Barta bounds for the 5gπ level of LiH³⁺ at R = 8

An electron in ℝ³ has H = −½Δ − 3/r_A − 1/r_B in atomic units, with A and B fixed 8 apart. With ξ = (r_A+r_B)/8 and η = (r_B−r_A)/8, 5gπ is ρe^(iφ)f(ξ)g(η), in cylindrical ρ and φ, where f has no node and g has 3 nodes. We enclose its energy E without any integral.

Bounds are rounded outwards (lower ones down, upper ones up). Gaps come from the printed bounds.

For E = −(1/32)p², 2r_Ar_B(H−E) acts on fg as the sum of
X = −(ξ²−1)∂² − 4ξ∂ + p²(ξ²−1) − 32ξ and Y = −(1−η²)∂² + 4η∂ + p²(1−η²) − 16η.
X's lowest eigenvalue α and Y's fourth β grow with p and cancel at 5gπ, so α + β ≥ 0 at some p proves E ≥ −(1/32)p². Barta's inequality, applied between the nodes, keeps them within the ranges of Xf/f and Yg/g for trial functions with the right numbers of nodes. These ratios have poles unless Xf and Yg vanish at the nodes.

From below, take p = 4, t = (ξ−1)/(ξ+1) in [0,1), and f = (ξ+1)^(2) e^(−4ξ). Then Xf/f has the term (8×4 − 32)ξ = 0, and the rest is −20 − 6t, which runs from −20.000 at t = 0 to −26.000 at 1. So α ≥ −26.00.
Put g = (η+0.42)(η−0.4)(η−0.84)exp(∫v dη) with v ≈ 1.484 + 1.238η + 0.165η², which makes Yg vanish at −0.42, 0.4 and 0.84. Then Yg/g = 16 − 16η − 16η² − (1−η²)(3.440 + 4.004η + 2.021η² + 0.408η³ + 0.027η⁴) + 4η(1.484 + 1.238η + 0.165η²) − (−15.508 − 10.289η − 7.697η² − 0.989η³), the last bracket coming from differentiating the factor (η+0.42)(η−0.4)(η−0.84). That is
28.068 − 3.778η − 1.932η² + 5.243η³ + 1.994η⁴ + 0.408η⁵ + 0.027η⁶,
whose turning and end values are 26.284 at η = −1, 28.982 at −0.41, 26.478 at 0.53 and 30.030 at 1. So β ≥ 26.28, α + β ≥ 0.28, and E ≥ −(1/32)(4)² ≥ −0.500. Here and below, coefficients are shown rounded, but each step and value uses the exact ones.

From above, take p = 3, and f = (ξ+1)^(3.33) e^(−3ξ). Then Xf/f has the term (6×5.33 − 32)ξ ≤ −0.02, and the rest is −26.64 − 14.419t, which runs from −26.640 at t = 0 to −41.059 at 1. Adding the ξ term's −0.02, α ≤ −26.66.
Put g = (η+0.36)(η−0.38)(η−0.82)exp(∫v dη) with v = ℓ + (η+0.36)(η−0.38)(η−0.82)(0.01), where ℓ ≈ 1.633 + 0.599η − 0.355η² has the least degree that makes Yg vanish at −0.36, 0.38 and 0.82. Then Yg/g = 9 − 16η − 9η² − (1−η²)(3.269 + 1.228η − 0.800η² − 0.401η³ + 0.144η⁴ − 0.007η⁵ + 0.0001η⁶) + 4η(1.634 + 0.598η − 0.363η² + 0.01η³) − (−18.485 − 12.296η − 2.936η² + 2.162η³ − 0.06η⁴)
= 24.216 + 1.606η + 0.396η² − 1.985η³ − 0.843η⁴ − 0.394η⁵ + 0.144η⁶ − 0.007η⁷ + 0.0001η⁸,
whose turning and end values are 24.693 at η = −1, 23.722 at −0.50, 24.807 at 0.50 and 23.131 at 1. So β ≤ 24.81, α + β ≤ −1.85, and E ≤ −(1/32)(3)² ≤ −0.281.

At p = 4, β's floor 26.28 becomes 26.07 with the node −0.42 at −0.47, 22.44 with the node −0.42 at −0.37, 19.90 with the node 0.4 at 0.35, 22.65 with the node 0.4 at 0.45, 10.35 with the node 0.84 at 0.79 and 8.60 with the node 0.84 at 0.89. Without (ξ+1)^(2), Xf/f would fall like −16ξ and give no bound.

Tuning p, the nodes and the polynomials in the two exponents, of the listed degrees in t and η, gives these bounds on E. It starts from a fit to the finite-difference results below. The slack is how far the floors lie under α and β at the true p.
degrees | lower | upper | gap/(−E) | slack under α, β | time
0, 3 | −0.472 | −0.327 | 40% | 8, 0.02 | 70 ms
0, 4 | −0.472 | −0.327 | 40% | 8, 0.02 | 80 ms
1, 5 | −0.365 | −0.354 | 3.0% | 0.05, 0.002 | 90 ms
1, 6 | −0.365 | −0.354 | 3.0% | 0.05, 0.0005 | 90 ms
2, 7 | −0.36433 | −0.36396 | 0.10% | 0.01, 0.0002 | 0.1 s
3, 9 | −0.364077 | −0.364040 | 0.010% | 0.0003, 4×10⁻⁶ | 0.1 s
4, 11 | −0.3640730 | −0.3640709 | 0.00058% | 8×10⁻⁵, <10⁻⁶ | 0.2 s

Finite differences, uncertified, give E ≈ −0.364072 and α = −β ≈ −25.52, with g vanishing at η ≈ −0.385, 0.387 and 0.827.